Building a superpotential for the attractive Hellmann potential in two dimensions, one function at a time

In the continuum in two dimensions, H = −½∇² + V(r) in atomic units, with V(r) = −(1 + e^(−5r))/r. Bound the lowest level E with m = 0 and with |m| = 2 by factorizing H. Errors are relative to the binding energy.

Bounds are rounded outwards (lower ones down, upper ones up). Errors come from the printed numbers, unless stated otherwise.

For m = 0 and any φ(r), let A = d/dr − 1/(2r) + φ. On reduced radial functions H = ½A†A + L, where L = V + ½(φ′ + φ/r − φ²), so E ≥ inf L (Barta), as A†A ≥ 0. If the solution of Au = 0 has a finite norm and energy, it gives the upper bound ⟨L⟩. Maximizing inf L is a convex problem. Of 27 candidate terms, each step adds the one that does best and can be rounded and proved in interval arithmetic, with near ties going to the shorter formula. A few of the others, picked by rank, are compared with it, using unrounded and uncertified optima. The tables give each step's bounds, L at a few radii, and the time to round and prove the lower bound. Errors are measured from the middle of the node count's interval.

1. Alone, 1/(1 + r) leaves an error of 20%. Using e^(−r) instead would make it 1.2 times as large, and using a constant instead would make it 3.0 times as large. With φ = 4.3/(1 + r), L = −1/r + 2.15/(r(1 + r)) − 11.395/(1 + r)² − e^(−5r)/r ≥ −6, tightest at r ≈ 0.13. Here u = √r (1 + r)^(−4.3).
2. Adding r/√(1 + r²) removes 96% of the error. That gain would be 99% as large with r/(1 + r²), 90% with e^(−2r) and under 1% with 1/√r. With φ = 4.02/(1 + r) + 1.803r/√(1 + r²), L = −1/r + 1.803/√(1 + r²) + 2.01/(r(1 + r)) − 1.6254045r²/(1 + r²) − 7.24806r/((1 + r)√(1 + r²)) − 10.0902/(1 + r)² − 0.9015r²/(1 + r²)^(3/2) − e^(−5r)/r ≥ −5.021, tightest at r ≈ 0.085 and 0.67. Here u = √r (1 + r)^(−4.02) exp(−1.803√(1 + r²)).
3. Adding r e^(−5r) removes 82% of the error. That gain would be 99% as large with r/(0.04 + r²), 91% with a constant and under 1% with 1/√r. With φ = 4/(1 + r) + 1.777r/√(1 + r²) + 0.26r e^(−5r), φ′ = −4/(1 + r)² + 1.777/(1 + r²)^(3/2) + 0.26(1 − 5r)e^(−5r) and L ≥ −4.9896, tightest at r ≈ 0.12 and 0.53.
4. Adding 1/(0.2 + r) removes 42% of the error. That gain would be 65% as large with e^(−20r). With φ = 3.87/(1 + r) + 13r/(7√(1 + r²)) + 0.635r e^(−5r) + 0.02626/(0.2 + r), φ′ = −3.87/(1 + r)² + 13/(7(1 + r²)^(3/2)) + 0.635(1 − 5r)e^(−5r) − 0.6565/(1 + 5r)² and L ≥ −4.9867, tightest at r ≈ 0.034, 0.19 and 0.55.

A validated node count gives −4.9827512 < E < −4.9827511.
step | lower | error | upper | error | L(0.01) | L(0.093) | L(0.23) | L(0.48) | L(1) | time
1 | −6 | 20% | −4.84 | 2.9% | 6.58 | −5.89 | −5.66 | −4.45 | −2.78 | 9 ms
2 | −5.021 | 0.77% | −4.982685 | 0.0013% | −4.274 | −5.020 | −4.978 | −5.000 | −4.943 | 30 ms
3 | −4.9896 | 0.14% | −4.98263 | 0.0024% | −4.9685 | −4.9888 | −4.9854 | −4.9884 | −4.875 | 70 ms
4 | −4.9867 | 0.079% | −4.982675 | 0.0015% | −4.9607 | −4.9847 | −4.9862 | −4.9859 | −4.9034 | 0.1 s

Refitting without one term multiplies the final unrounded error by 92 (1/(1 + r)), 27 (r/√(1 + r²)), 2.5 (r e^(−5r)) and 1.7 (1/(0.2 + r)). At step 4 the dual optimum (uncertified), the lowest-energy distribution that these terms can't rule out, puts probabilities 0.1229, 0.5766 and 0.3005 at r ≈ 0.0331, 0.188 and 0.550. Its ⟨r⟩ ≈ 0.278 and ⟨V⟩ ≈ −11.7 compare with the true 0.281 and −11.7.

For |m| = 2, L = V + ½(φ′ + 5φ/r − φ²).

1. Alone, 1/√r leaves an error of 23%. Using 1/(5 + r) instead would make it about the same, and using e^(−0.1r) instead would make it 1.2 times as large. With φ = 1/√r, L = 2.25/r^(3/2) − 1.5/r − e^(−5r)/r ≥ −0.0988, tightest at r ≈ 5.1. Here u = r^(5/2) exp(−2√r).
2. Adding r/√(25 + r²) removes 95% of the error. That gain would be 96% as large with 1/(2 + r). With φ = 0.46/√r + 0.279r/√(25 + r²), L = 1.035/r^(3/2) − 1.1058/r + 0.837/√(25 + r²) − 0.12834√r/√(25 + r²) − 0.0389205r²/(25 + r²) − 0.1395r²/(25 + r²)^(3/2) − e^(−5r)/r ≥ −0.08087, tightest at r ≈ 7.9. Here u = r^(5/2) exp(−0.92√r − 0.279√(25 + r²)).
3. Adding a constant removes 72% of the error. That gain would be 76% as large with r e^(−0.01r²). With φ = 0.133/√r + 0.08r/√(25 + r²) + 0.2847, L = 0.29925/r^(3/2) − 0.2970945/r − 0.0378651/√r − 0.040527045 + 0.24/√(25 + r²) − 0.01064√r/√(25 + r²) − 0.022776r/√(25 + r²) − 0.0032r²/(25 + r²) − 0.04r²/(25 + r²)^(3/2) − e^(−5r)/r ≥ −0.08025, tightest at r ≈ 7.7.

A validated node count gives −0.08000808 < E < −0.08000807.
step | lower | error | upper | error | L(2) | L(4.4) | L(7.1) | L(11) | L(20) | time
1 | −0.0988 | 23% | −0.0727 | 9.1% | 0.0455 | −0.0971 | −0.0923 | −0.0747 | −0.0498 | 10 ms
2 | −0.08087 | 1.1% | −0.079978 | 0.038% | −0.07421 | −0.08006 | −0.08079 | −0.07994 | −0.07396 | 50 ms
3 | −0.08025 | 0.30% | −0.0800058 | 0.0028% | −0.07822 | −0.08006 | −0.08023 | −0.07994 | −0.07810 | 60 ms

At step 2 the dual optimum (uncertified), the lowest-energy distribution that these terms can't rule out, puts probabilities 0.164 and 0.836 at r ≈ 2.93 and 7.95. Its ⟨r⟩ ≈ 7.13 and ⟨V⟩ ≈ −0.161 compare with the true 7.50 and −0.160.

These factorizations alone put the excitation energy between 4.9024 and 4.9067.